How low can the lattice energy of rigid-ion Zn₂NCl be, over all crystal structures?

Ions are modelled as classical hard spheres with central point charges: Zn²⁺ of radius 0.6 Å, N³⁻ of radius 1.45 Å and Cl⁻ of radius 1.8 Å. Two ions that don't overlap have the energy Z_i Z_j/r, with r in Å, so the unit is e²/(4πε₀ Å), about 14.4 eV. The radii only define a model, which needn't reproduce a real compound. Bound E₀, the infimum of the Ewald energy per formula unit over all periodic arrangements with the composition Zn₂NCl, at any density and with any cell.

Bounds are rounded outwards (lower ones down, upper ones up), and the separate crystals' energies up. Gaps come from the printed bounds, as does the final percentage saved, which is rounded up.

Onsager spreads each charge over its ion's surface. By Newton's theorem no pair energy changes, and the total with the self-energies Z²/(2R) is a nonnegative field energy. So E₀ ≥ −(8/0.6 + 9/1.45 + 1/1.8)/2 ≈ −(13.3333 + 6.2069 + 0.5556)/2 ≥ −10.05. Shells of like sign may overlap, since that only lowers their repulsion. So the cations' shells can grow by δ if the anions' shrink by δ. The best δ solves 8/(0.6 + δ)² = 9/(1.45 − δ)² + 1/(1.8 − δ)², and δ = 0.38 gives E₀ ≥ −(8/0.98 + 9/1.07 + 1/1.42)/2 ≈ −(8.1633 + 8.4112 + 0.7042)/2 ≥ −8.64.

The contact distances are Zn–Zn 1.2, Zn–N 2.05, Zn–Cl 2.4, N–N 2.9, N–Cl 3.25, Cl–Cl 3.6, and the radius ratios are 0.41 and 0.33. Each structure type (or its antitype) below has its free parameters tuned within a range and is shrunk until ions touch. Only the nearest shells are listed.
type | N around Zn | Cl around Zn | touching, to 0.5% | volume (Å³) | E, at most
chalcopyrite (c/a = 2.09) | 2 at 2.05, 2 at 4.11 | 2 at 2.40, 2 at 3.91 | Zn–N, Zn–Cl | 66.5 | −6.761
α-NaFeO₂ (c/a = 4.17) | 3 at 2.18, 3 at 4.21 | 3 at 2.77, 1 at 3.16 | N–Cl, Cl–Cl | 56.1 | −6.593
γ-LiFeO₂ (c/a = 2.34) | 1 at 2.19, 2 at 2.40 | 2 at 2.40, 1 at 3.29 | Zn–Cl, Cl–Cl | 59.8 | −6.484
The first is I-42d with a = 5.032 and c/a = 2.088, N at (0, 0, 0), Cl at (0, 0, 1/2), Zn at (0.188, 1/4, 1/8). Separate crystals, (1/2) Zn₃N₂ (corundum type, −12.2012 each) + (1/2) ZnCl₂ (rutile type, −1.8689 each), give −7.035, which is lower.
The chalcopyrite type lies 1.879 above the better smearing bound. No shells overlap in it, so all of that is field energy.

More generally, replace each pair energy by a smooth h_ij(r) that is no larger beyond contact. If the matrix of Fourier transforms ĥ_ij(k) is positive semidefinite, the sum of h over all pairs and self-pairs is a sum of squares over k, so E₀ ≥ −[2h_ZnZn(0) + h_NN(0) + h_ClCl(0)]/2. A semidefinite program takes h_ij as a Gaussian-smoothed pair energy plus a polynomial in r² times a Gaussian, and interval arithmetic verifies it. Its dual is the relaxed optimum, a set of neighbour shells (uncertified, and counted only above 0.02 neighbours) that no crystal need have. Gaps are relative to the best lattice energy found.
method | N touching Zn | Cl touching Zn | h_ZnZn(0), h_NN(0), h_ClCl(0) | lower bound | gap | seconds (per Gaussian width)
ionic radii | – | – | 6.667, 6.207, 0.556 | −10.05 | 43% | –
shifted radii | – | – | 4.082, 8.411, 0.704 | −8.64 | 23% | –
degree 3 | 5.08 | 1.79 | 3.431, 8.059, 0.706 | −7.814 | 11% | 0.3
degree 7 | 4.62 | 1.37 | 3.2352, 8.1789, 0.6892 | −7.670 | 9.0% | 0.8
degree 15 | 4.54 | 1.32 | 3.1825, 8.2306, 0.6891 | −7.643 | 8.6% | 1.6
degree 23 | 4.54 | 1.31 | 3.1838, 8.2275, 0.6886 | −7.642 | 8.6% | 2.7
So −7.642 ≤ E₀ ≤ −7.035.

nearest shells | relaxed optimum | chalcopyrite type
Zn around Zn | 10.9 at 2.68, 12.1 at 3.98 | 2 at 3.15, 4 at 3.44
N around Zn | 4.54 at 2.05, 4.31 at 3.53 | 2 at 2.05, 2 at 4.11
Cl around Zn | 1.31 at 2.40, 1.01 at 3.93 | 2 at 2.40, 2 at 3.91
N around N | 11.2 at 2.90, 10.2 at 4.31 | 4 at 3.64, 4 at 5.03
Cl around N | 3.15 at 3.25, 2.69 at 4.69 | 4 at 3.56, 4 at 3.64
Cl around Cl | 9.1 at 6.97, 306 at 8.99 | 4 at 3.64, 4 at 5.03
Without the hard cores between like charges, the bound falls to −7.710, and the optimum has N–N pairs at 2.77 and N–Cl pairs at 3.18.

So forming Zn₂NCl from the separate crystals above can save at most 8.7% of their lattice energy.